Sharing out the kinetic energy in BeHeH₅¹⁰⁺ as a piece of the body-centred cubic lattice

Nuclei 1–7, of charges 2, 1, 1, 1, 4, 1, 1, are fixed at (0,1,0), (1,0,1), (1,2,1), (2,1,0), (2,1,2), (3,0,1) and (3,2,1), in units of 0.6/√3. An electron in ℝ³, at distances r₁, …, r₇ from them, has H = −½Δ − 2/r₁ − 1/r₂ − 1/r₃ − 1/r₄ − 4/r₅ − 1/r₆ − 1/r₇ in atomic units. How well do fragments of fewer than 7 nuclei bound its ground energy E from below?

Bounds are rounded outwards (lower ones down, upper ones up). Gaps, and the percentages of them closed, come from the printed bounds.

The point group Cs makes the sites within {2,3} and {6,7} equivalent. The distances are
site | to 1 | to 2 | to 3 | to 4 | to 5 | to 6 | to 7
1 | 0 | 0.6 | 0.6 | 0.693 | 0.980 | 1.15 | 1.15
2 | 0.6 | 0 | 0.693 | 0.6 | 0.6 | 0.693 | 0.980
4 | 0.693 | 0.6 | 0.6 | 0 | 0.693 | 0.6 | 0.6
5 | 0.980 | 0.6 | 0.6 | 0.693 | 0 | 0.6 | 0.6
6 | 1.15 | 0.693 | 0.980 | 0.6 | 0.6 | 0 | 0.693

If H is an average of Hamiltonians with charges on fewer sites, E is at least the average of their ground energies, since H's ground state is a trial state for each of these fragments. If each fragment's weight is shared among its images under Cs, it's enough to match the total charges 2 on {1}, 2 on {2,3}, 1 on {4}, 4 on {5} and 2 on {6,7}. Single atoms do best with charge 11 each and the weights 2/11, 2/11, 1/11, 4/11 and 2/11, which gives E ≥ −60.5. For more sites, a search with linear programs picks weights, and charges in steps of 0.5. Beyond pairs it skips some sets of sites, favouring the most spread out. Pairs are certified in spheroidal coordinates, larger fragments by Birman–Schwinger.

With nearest-neighbour pairs:
−½Δ − 7/r₁ − 4/r₂ (sites 0.6 apart) ≥ −31.35, weight 2/7
−½Δ − 4/r₂ − 7/r₄ (sites 0.6 apart) ≥ −31.35, weight 1/7
−½Δ − 4/r₂ − 7/r₅ (sites 0.6 apart) ≥ −31.35, weight 1/14
−½Δ − 7/r₅ − 4/r₆ (sites 0.6 apart) ≥ −31.35, weight 1/2
The charges add up: (2/7)(7) = 2 on {1}; (2/7)(4) + (1/7)(4) + (1/14)(4) = 2 on {2,3}; (1/7)(7) = 1 on {4}; (1/14)(7) + (1/2)(7) = 4 on {5}; (1/2)(4) = 2 on {6,7}. So E ≥ −(2/7)(31.35) − (1/7)(31.35) − (1/14)(31.35) − (1/2)(31.35) ≥ −31.35.

With all pairs:
−½Δ − 5.5/r₁ − 5.5/r₅ (sites 0.980 apart) ≥ −21.31, weight 4/11
−½Δ − 5.5/r₂ − 5.5/r₅ (sites 0.6 apart) ≥ −26.34, weight 1/11
−½Δ − 5.5/r₂ − 5.5/r₇ (sites 0.980 apart) ≥ −21.31, weight 3/11
−½Δ − 5.5/r₄ − 5.5/r₅ (sites 0.693 apart) ≥ −24.62, weight 2/11
−½Δ − 5.5/r₅ − 5.5/r₆ (sites 0.6 apart) ≥ −26.34, weight 1/11
The charges add up: (4/11)(5.5) = 2 on {1}; (1/11)(5.5) + (3/11)(5.5) = 2 on {2,3}; (2/11)(5.5) = 1 on {4}; (4/11)(5.5) + (1/11)(5.5) + (2/11)(5.5) + (1/11)(5.5) = 4 on {5}; (3/11)(5.5) + (1/11)(5.5) = 2 on {6,7}. So E ≥ −(4/11)(21.31) − (1/11)(26.34) − (3/11)(21.31) − (2/11)(24.62) − (1/11)(26.34) ≥ −22.83.

With triples:
−½Δ − 3.5/r₁ − 3.5/r₄ − 4.5/r₅ (sites 0.693, 0.980, 0.693 apart) ≥ −20.01, weight 27/287
−½Δ − 3.5/r₁ − 4/r₅ − 3/r₆ (sites 0.980, 1.15, 0.6 apart) ≥ −17.20, weight 135/287
−½Δ − 3.5/r₁ − 4/r₅ − 3.5/r₆ ≥ −18.35, weight 2/287
−½Δ − 3.5/r₂ − 4.5/r₃ − 4.5/r₆ (sites 0.693, 0.693, 0.980 apart) ≥ −21.79, weight 36/287
−½Δ − 5.5/r₂ − 5.5/r₅ (sites 0.6 apart) ≥ −26.34, weight 52/287
−½Δ − 5.5/r₄ − 5.5/r₅ (sites 0.693 apart) ≥ −24.62, weight 5/41
The charges add up: (27/287)(3.5) + (135/287)(3.5) + (2/287)(3.5) = 2 on {1}; (36/287)(8) + (52/287)(5.5) = 2 on {2,3}; (27/287)(3.5) + (5/41)(5.5) = 1 on {4}; (27/287)(4.5) + (135/287)(4) + (2/287)(4) + (52/287)(5.5) + (5/41)(5.5) = 4 on {5}; (135/287)(3) + (2/287)(3.5) + (36/287)(4.5) = 2 on {6,7}. So E ≥ −(27/287)(20.01) − (135/287)(17.20) − (2/287)(18.35) − (36/287)(21.79) − (52/287)(26.34) − (5/41)(24.62) ≥ −20.61.

With quadruples:
−½Δ − 2/r₁ − 3/r₂ − 4/r₅ − 2.5/r₇ (sites 0.6, 0.980, 1.15, 0.6, 0.980, 0.6 apart) ≥ −19.91, weight 1/3
−½Δ − 2.5/r₁ − 3/r₂ − 4/r₅ − 3/r₇ ≥ −21.39, weight 1/3
−½Δ − 1.5/r₁ − 3/r₄ − 4/r₅ − 0.5/r₆ (sites 0.693, 0.980, 1.15, 0.693, 0.6, 0.6 apart) ≥ −15.46, weight 1/3
The charges add up: (1/3)(2) + (1/3)(2.5) + (1/3)(1.5) = 2 on {1}; (1/3)(3) + (1/3)(3) = 2 on {2,3}; (1/3)(3) = 1 on {4}; (1/3)(4) + (1/3)(4) + (1/3)(4) = 4 on {5}; (1/3)(2.5) + (1/3)(3) + (1/3)(0.5) = 2 on {6,7}. So E ≥ −(1/3)(19.91) − (1/3)(21.39) − (1/3)(15.46) ≥ −18.92.

All 7 nuclei together, with 9 Sturmian shells each, give −18.58 ≤ E ≤ −18.45 in 2.9 s. Gaps are measured from −18.45.
fragments | site sets tried | lower | gap/(−E) | previous gap closed | added time
atoms | 5 | −60.5 | 228% | – | –
nearest-neighbour pairs | 5 | −31.35 | 70% | 69% | 0.7 s
all pairs | 13 | −22.83 | 24% | 66% | 0.7 s
triples | 12 | −20.61 | 12% | 51% | 33 s
quadruples | 9 | −18.92 | 2.5% | 78% | 43 s

By weight, the chosen pairs are 0.859 apart, against 0.733 over all 21 pairs. Searching again without one pair and its equivalents takes −22.83 to −24.90 for {1,5}, −24.06 for {4,5}, −23.73 for {2,7}, −23.09 for {2,5} and −23.09 for {5,6}. The pair bound lets each fragment choose its own state, with these uncertified moments:
state | ⟨−½Δ⟩ | ⟨1/r⟩ at 1 | ⟨1/r⟩ at 2,3 | ⟨1/r⟩ at 4 | ⟨1/r⟩ at 5 | ⟨1/r⟩ at 6,7
{1,5}, charges 5.5, 5.5 | 13.5 | 3.17 | – | – | 3.17 | –
{2,5}, charges 5.5, 5.5 | 13.8 | – | 3.65 | – | 3.65 | –
{2,7}, charges 5.5, 5.5 | 13.5 | – | 3.17 | – | – | 3.17
{4,5}, charges 5.5, 5.5 | 13.3 | – | – | 3.45 | 3.45 | –
{5,6}, charges 5.5, 5.5 | 13.8 | – | – | – | 3.65 | 3.65
all 7 | 8.0 | 1.17 | 1.83 | 1.70 | 3.84 | 1.72
On average they pay 13.5 of kinetic energy for 36.3 of attraction, where the real state pays 8.0 for 26.5.